Saturation field of competing exchange on the triangle-decorated CdSO₄ net, J = (0.5, 1, 1, −1)

Spins 1/2 sit on the infinite CdSO₄ net with an extra site joined to both ends of every bond. Its 3D cell has six sites (A1, A2, B1, B2, C1, C2), and A1(1,0,0) is A1 shifted by (1,0,0) cells. Each cell's twelve bonds form four symmetry classes:
class 1, J₁ = 0.5: A1–A1(1,0,0), A2–A2(0,1,0) (original bonds, making chains)
class 2, J₂ = 1: A1–B1, A1–B1(−1,0,0), A2–B2, A2–B2(0,1,0) (making chains)
class 3, J₃ = 1: A1–A2, A1–A2(0,0,−1) (original bonds, making chains)
class 4, J₄ = −1: A1–C1, A1–C2, A2–C1, A2–C2(0,0,1) (making chains)
H = Σ J Sᵢ·Sⱼ − h Σ Sᶻᵢ counts each bond once, with ħ = 1. Bound h*, the least h at which the fully polarized state is a ground state.

Bounds are rounded outwards (lower ones down, upper ones up), and a tiny safety margin can shift even round values. Gaps come from the printed bounds.

Let p₁, p₂, p₃, p₄ average the singlet projector Π = 1/4 − S·S by class, and n average ν = 1/2 − Sᶻ. A cell's energy exceeds the polarized state's by −p₁ − 4p₂ − 2p₃ + 4p₄ + 6hn. Since 0 ≤ Πᵢⱼ ≤ νᵢ + νⱼ, and the antiferromagnetic couplings sum to 5 at A1, 2 at B1 and 0 at C1, h* ≤ 5.

Give a magnon, or one flipped spin, the amplitudes u = 1, −1, 0, 0, 0, 0 on A1, A2, B1, B2, C1, C2, changing sign with each step along the first or second axis. A bond's Π is then (Δu)²/2, and by class Σ(Δu)² is 2 × 2² = 8, 4 × 1² = 4, 2 × 2² = 8 and 4 × 1² = 4. So h* ≥ (0.5 × 8 + 4 + 8 − 4)/(2 × 2) = 3.

A search for compact bound states of two, three or four magnons found none that beats one magnon.

Spread the coefficients of −p₁ − 4p₂ − 2p₃ + 4p₄ + 6hn over a cluster to make an operator W, perhaps with added terms whose weights cancel over equivalent places. If W ≥ 0, then summing its symmetry copies shows that no state lies below the polarized one, so h* ≤ h. Here is one of 8 clusters tried with tuned weights, the best trade-off of bound and simplicity in its size range:
I, a triangle with two of its twelve neighbours: A1, A2, C1, B1(−1,0,0), A1(−1,0,0)
The table has the best h at which a search by Newton's method certified each, to 0.001, with the number of free weights in brackets.
cluster | sites | equal weights | tuned weights | added pair terms | added three-site terms | gap relative to 3.000 | seconds
I | 5 | 3.475 | 3.001 (4) | 3.001 (8) | 3.001 (10) | 0.033% | 0.3

At h = 3.01, number the sites of I from 1 to 5 and share out these weights evenly:
Π, class 1, total −1: −1 over 1–5
Π, class 2, total −4: −2 over 1–4; −2 over 4–5
Π, class 3, total −2: −2 over 1–2
Π, class 4, total 4: 2 over 1–3; 2 over 2–3
ν, A sites, total 6.02: 3.02 over 1; 1 over 2; 2 over 5
ν, B sites, total 6.02: 6.02 over 4
ν, C sites, total 6.02: 6.02 over 3
With 1 to 5 flipped spins, W's lowest levels are 0.0066, 0.68, 4.9, 9.6, 18. Interval Cholesky factorization proves W ≥ 0.0065 outside the polarized state, where it vanishes, so h* ≤ 3.01. The table's 3.001 comes from a separate certificate at that h, with the weights tuned to seven decimals.

The best upper bound is the table's entry for I with tuned weights, whose certificate isn't printed. So 3.000 ≤ h* ≤ 3.001. The two sides are only 0.001 apart.